Ground-state phase diagram of the 4-state Potts model on the square lattice

The infinite square lattice consists of the integer points (x, y), with metric R² = x² + y². Each site has one of 4 colours s, and H = Σ J δ(sᵢ, sⱼ), counting each pair once, with couplings labelled by symmetry class.

class | R² | example | pairs per site
1 | 1 | (0,0) to (1,0) | 2
3 | 4 | (0,0) to (2,0) | 2
4 | 5 | (0,0) to (2,1) | 4

Bound the ground-state energy per site, E₀, for all real J₁, J₃ and J₄.

With spatial averages P = ⟨δ(sᵢ, sⱼ)⟩, the energy per site is E = 2J₁P₁ + 2J₃P₃ + 4J₄P₄. An inequality that holds in every state of a small cluster can be averaged over all the cluster's symmetry images. That makes it a linear constraint on these moments in any configuration, periodic or not. Below, a, b, c, … are the values on a cluster's sites, in order, and brackets give the classes of their pairs.

On the straight row a (0,0), b (1,0), c (2,0) [ab, bc in class 1; ac in 3], weights 1, −1, 1 give ⟨Σ N²⟩ = 3 − 4P₁ + 2P₃ ≥ 1, or L₁ = 1 − 2P₁ + P₃ ≥ 0. Here N is the total weight of the sites of one colour, and 4 integers with a given sum have the least Σ N² when as equal as possible.
On the right triangle a (0,0), b (2,0), c (0,1) [ac in 1; ab in 3; bc in 4], weights −1, 1, 1 give ⟨Σ N²⟩ = 3 − 2P₁ − 2P₃ + 2P₄ ≥ 1, or L₂ = 1 − P₁ − P₃ + P₄ ≥ 0.
On (0,0), (2,0), (1,2) [ab in 3; ac, bc in 4], weights 1, 1, −1 give ⟨Σ N²⟩ = 3 + 2P₃ − 4P₄ ≥ 1, or L₃ = 1 + P₃ − 2P₄ ≥ 0.
On the sites of L₂, weights 1, −1, 1 give ⟨Σ N²⟩ = 3 + 2P₁ − 2P₃ − 2P₄ ≥ 1, or L₄ = 1 + P₁ − P₃ − P₄ ≥ 0.
On a (−1,−1), b (0,0), c (1,0), d (0,1) [bc, bd in 1; ab, cd in a further class 2, with R² = 2; ac, ad in 4], weights 1, −1, 1, 1 give ⟨Σ N²⟩ = 4 − 4P₁ + 4P₄ ≥ 1+1, or L₅ = 1 − 2P₁ + 2P₄ ≥ 0.
On the sites of L₅, weights −1, 1, 1, 1 give ⟨Σ N²⟩ = 4 + 4P₁ − 4P₄ ≥ 1+1, or L₆ = 1 + 2P₁ − 2P₄ ≥ 0.

These, with the obvious P₁ ≥ 0, P₃ ≥ 0 and P₄ ≥ 0, enclose a polytope with 10 vertices. As E is linear, its least value at a vertex bounds E₀ from below.

vertex | k with Lₖ = 0 | P₁ | P₃ | P₄ | E
I | 1, 2, 3, 4 | 1 | 1 | 1 | 2J₁ + 2J₃ + 4J₄
II | 2, 4 | 0 | 1 | 0 | 2J₃
III | 2, 5 | 1/2 | 1/2 | 0 | J₁ + J₃
IV | 3, 6 | 0 | 0 | 1/2 | 2J₄
V | 1, 2, 5 | 3/4 | 1/2 | 1/4 | (3J₁ + 2J₃ + 2J₄)/2
VI | 1, 3 | 1/2 | 0 | 1/2 | J₁ + 2J₄
VII | 3, 4, 6 | 1/4 | 1/2 | 3/4 | (J₁ + 2J₃ + 6J₄)/2
VIII | 4, 6 | 0 | 1/2 | 1/2 | J₃ + 2J₄
IX | – | 0 | 0 | 0 | 0
X | 1, 5 | 1/2 | 0 | 0 | J₁

Periodic structures realize these:
I: colour 1 everywhere.
II: colour 1 where x + y ≡ 0 mod 2; otherwise colour 2 (2-site √2×√2 cell).
III: colour 1 where y ≡ 0 mod 3; colour 2 for 2; otherwise colour 3 (3-site cell).
IV: colour 1 where x − y ≡ 0 mod 3; colour 2 for 2; otherwise colour 3 (3-site cell).
V: colour 1 where y ≡ 0, 1 mod 4; otherwise colour 2 (4-site cell).
VI: colour 1 where x − y ≡ 0, 1 mod 4; otherwise colour 2 (4-site cell).
VII: colour 1 where 2x + y ≡ 0, 1 mod 4; otherwise colour 2 (4-site cell).
VIII: colour 1 where 2x + y ≡ 0 mod 4; colour 2 for 2; colour 3 for 3; otherwise colour 4 (4-site cell).
IX: colour 1 where x − y ≡ 0 mod 4; colour 2 for 2; colour 3 for 1; otherwise colour 4 (4-site cell).
X: colour 1 at (0,0), (3,0), (0,3), (3,3); colour 2 at (1,1), (2,1), (1,2), (2,2); colour 3 at (1,0), (2,0), (1,3), (2,3); otherwise colour 4, with periods (4,0), (0,4) (16-site 4×4 cell).

As all 10 are realized, the bound is always exact. A realized vertex is a ground state wherever no adjacent vertex (in brackets) is lower, for example:
IV: J₁ ≥ 0 (VI), J₁ + 2J₃ + 2J₄ ≥ 0 (VII), J₃ ≥ 0 (VIII), J₄ ≤ 0 (IX).
V: J₁ + 2J₃ + 6J₄ ≥ 0 (I), J₁ + 2J₄ ≤ 0 (III), J₁ + 2J₃ + 2J₄ ≤ 0 (X).
VI: J₁ + 2J₃ + 2J₄ ≥ 0 (I), J₁ ≤ 0 (IV), J₄ ≤ 0 (X).
VII: 3J₁ + 2J₃ + 2J₄ ≥ 0 (I), J₁ + 2J₃ + 2J₄ ≤ 0 (IV), J₁ + 2J₄ ≤ 0 (VIII).
VIII: J₃ ≥ 2J₄ (II), J₃ ≤ 0 (IV), J₁ + 2J₄ ≥ 0 (VII).
IX: J₃ ≥ 0 (II), J₄ ≥ 0 (IV), J₁ ≥ 0 (X).
X: J₃ ≥ 0 (III), J₁ + 2J₃ + 2J₄ ≥ 0 (V), J₄ ≥ 0 (VI), J₁ ≤ 0 (IX).

The last table starts from the box in which each moment has its own range, and admits the Lₖ by cluster size. It counts the region's vertices and those that a structure realizes. The searches whose results were kept took 0.02 s, with candidate clusters and inequalities already listed.

inequalities | vertices | realized | relative volume
none | 8 | 3 | 2.82
up to 3 sites | 8 | 6 | 1.02
up to 4 sites | 10 | 10 | 1.00